A Delsarte–Yudin test of 16 mutually unbiased bases in dimension 16 as a ground state of 1/r² on ℂP¹⁵

N = 256 pure states of a system with 16 levels act as classical particles. Unit vectors x and y have the distance r = √(1 − |⟨x,y⟩|²). The energy E sums 1/r² over all 32640 pairs, and E₀ is its minimum. The candidate is 16 of the 17 mutually unbiased bases that are known to exist here.

Bounds are rounded outwards (lower ones down, upper ones up). Unlike other decimals, differences from a bound (also as percentages) use its printed value, and shares of the slack are rounded so that they add up.

A vector is orthogonal to the 15 others of its basis, and has squared overlap 1/16 with the 240 in other bases.

With t = |⟨x,y⟩|², a pair has f(t) = 1/(1 − t). The zonal polynomials of ℂP¹⁵ are P₁ = (16t − 1)/15, P₂ = (153t² − 34t + 1)/120, P₃ = (1140t³ − 513t² + 54t − 1)/680, … Decimals are calculated from unrounded values, and then rounded.
t | partners n | f | P₁ | P₂ | P₃
0 | 15 | 1 | −1/15 | 1/120 | −1/680
1/16 | 240 | 16/15 | 0 | −9/2048 | 133/139264
So E/N = ½ Σ n f = 271/2. The candidate's structure factors S_k = 1 + Σ n P_k are S₁ = 0, S₂ = 9/128, S₃ = 10507/8704, so it's a 1-design. Any configuration's S_k are sums of squares, and for h = Σ c_k P_k,
2E/N = 256c₀ − h(1) + Σ n (f − h) + Σ_(k≥1) c_k S_k.
A bound needs h ≤ f and c₁, c₂, … ≥ 0.

Interpolating f at its own 0, 1/16, 1/16 gives Newton coefficients 1, 16/15, 256/225, and h = 91/85 + (158/135) P₁ + (2048/2295) P₂. It proves E₀/N ≥ 135.4686, and misses the candidate by (c₂S₂)/2 ≈ 0.0314.

With S₁ = 0 the 255 partners have the mean t = 1/17, so Jensen's inequality suggests a tangent there. At t = 1/17, f = 17/16 and f′ = 289/256, so the tangent is h = 4369/4096 + (4335/4096) P₁. The slack f − h = (289/256)(t − 1/17)²/(1 − t) is nonnegative on [0, 1). Hence E₀/N ≥ (256c₀ − h(1))/2 = (256 × 4369/4096 − 17/8)/2, and
135.4687 ≤ E₀/N ≤ 135.5000.

These bounds differ by 0.0313, which is 2.8% of the 1.11 saved over random positions. Of the slack, 93.8% comes from t = 0 and 6.2% from t = 1/16.